A quadrilateral in the magnetic field B = 1

The vertices are (0, 0), (5, 0), (7, 4) and (0, 4). Bound the lowest eigenvalue λ₁ of the continuum (−i∇ − A)², with curl A = B and hard walls.

Bounds, including that on |A|, are rounded outwards (lower ones down, upper ones up). Percentages come from the printed bounds.

The flux is 1×24/2π = 3.82 quanta. Take A = B(−0.8y + 1.6, 0.2x − 0.7).

corner | A/B | squared
(0, 0) | (1.6, −0.7) | 3.05
(5, 0) | (1.6, 0.3) | 2.65
(7, 4) | (−1.6, 0.7) | 3.05
(0, 4) | (−1.6, −0.7) | 3.05

So |A| ≤ 1.75B, and by the triangle inequality no √λₙ moves faster than 1.75 per unit of B. If the bound so carried for level n exceeds Ritz value n − 1, Lehmann–Goerisch restores tight lower bounds below n. Each step thus spends at least one level. At B = 0, where Lehmann–Goerisch starts the chain from Liu's bound on a higher level, 0.90597 ≤ λ₁ ≤ 0.90598. Each row carries one bound to the next field, checks it against the Ritz value below it, and encloses λ₁ there.

at the old B | new B | carried bound | Ritz | λ₁
λ₂₈ ≥ 17.96 | 0.04 | (√17.96 − 0.07)² ≥ 17.37 | λ₂₇ ≤ 16.88 | 0.9065 to 0.9066
λ₂₅ ≥ 16.25 | 0.05 | (√16.25 − 0.0175)² ≥ 16.10 | λ₂₄ ≤ 15.76 | 0.9068 to 0.9069
λ₂₄ ≥ 15.57 | 0.07 | (√15.57 − 0.035)² ≥ 15.29 | λ₂₃ ≤ 15.01 | 0.9076 to 0.9077
λ₂₂ ≥ 14.55 | 0.11 | (√14.55 − 0.07)² ≥ 14.02 | λ₂₁ ≤ 13.81 | 0.9101 to 0.9102
λ₂₁ ≥ 13.69 | 0.13 | (√13.69 − 0.035)² ≥ 13.43 | λ₂₀ ≤ 13.20 | 0.9118 to 0.9119
λ₂₀ ≥ 13.10 | 0.16 | (√13.10 − 0.0525)² ≥ 12.72 | λ₁₉ ≤ 12.48 | 0.9148 to 0.9149
λ₁₉ ≥ 12.41 | 0.23 | (√12.41 − 0.1225)² ≥ 11.56 | λ₁₈ ≤ 11.47 | 0.9243 to 0.9244
λ₁₇ ≥ 11.31 | 0.26 | (√11.31 − 0.0525)² ≥ 10.95 | λ₁₆ ≤ 10.89 | 0.9294 to 0.9295
λ₁₆ ≥ 10.79 | 0.29 | (√10.79 − 0.0525)² ≥ 10.44 | λ₁₅ ≤ 10.32 | 0.9351 to 0.9352
λ₁₅ ≥ 10.28 | 0.32 | (√10.28 − 0.0525)² ≥ 9.946 | λ₁₄ ≤ 9.807 | 0.9414 to 0.9415
λ₁₄ ≥ 9.773 | 0.4 | (√9.773 − 0.14)² ≥ 8.917 | λ₁₃ ≤ 8.854 | 0.9611 to 0.9612
λ₁₃ ≥ 8.821 | 0.42 | (√8.821 − 0.035)² ≥ 8.614 | λ₁₂ ≤ 8.551 | 0.9667 to 0.9668
λ₁₂ ≥ 8.521 | 0.52 | (√8.521 − 0.175)² ≥ 7.529 | λ₁₁ ≤ 7.415 | 0.9986 to 0.9987
λ₁₁ ≥ 7.405 | 0.55 | (√7.405 − 0.0525)² ≥ 7.122 | λ₁₀ ≤ 7.090 | 1.009 to 1.010
λ₁₀ ≥ 7.063 | 0.61 | (√7.063 − 0.105)² ≥ 6.515 | λ₉ ≤ 6.441 | 1.032 to 1.033
λ₉ ≥ 6.434 | 0.65 | (√6.434 − 0.07)² ≥ 6.083 | λ₈ ≤ 6.058 | 1.049 to 1.050
λ₈ ≥ 6.041 | 0.74 | (√6.041 − 0.1575)² ≥ 5.291 | λ₇ ≤ 5.249 | 1.090 to 1.091
λ₇ ≥ 5.241 | 0.83 | (√5.241 − 0.1575)² ≥ 4.544 | λ₆ ≤ 4.465 | 1.136 to 1.137
λ₆ ≥ 4.462 | 0.91 | (√4.462 − 0.14)² ≥ 3.890 | λ₅ ≤ 3.845 | 1.180 to 1.181
λ₅ ≥ 3.843 | 0.97 | (√3.843 − 0.105)² ≥ 3.442 | λ₄ ≤ 3.386 | 1.216 to 1.217
λ₄ ≥ 3.383 | 1 | (√3.383 − 0.0525)² ≥ 3.192 | λ₃ ≤ 2.445 | 1.23480 to 1.23481

After 21 steps with 661 quintic functions (6.1 s), 1.23480 ≤ λ₁ ≤ 1.23481, a width of 0.0030% of the magnetic shift, which is about 1.23481 − 0.90597 = 0.32884. Also 1.700 ≤ λ₂ ≤ 1.701 and 2.444 ≤ λ₃ ≤ 2.445. The Landau bound λ₁ ≥ B reaches 81% of λ₁, and the diamagnetic bound, which is the field-free 0.90597, reaches 73%. Uncertified, the field-free state has the position covariance C ≈ [1.14, 0.042; 0.042, 0.520], so its shift B² det C/tr C ≈ 0.356 in the best linear gauge is 1.08 times the true one.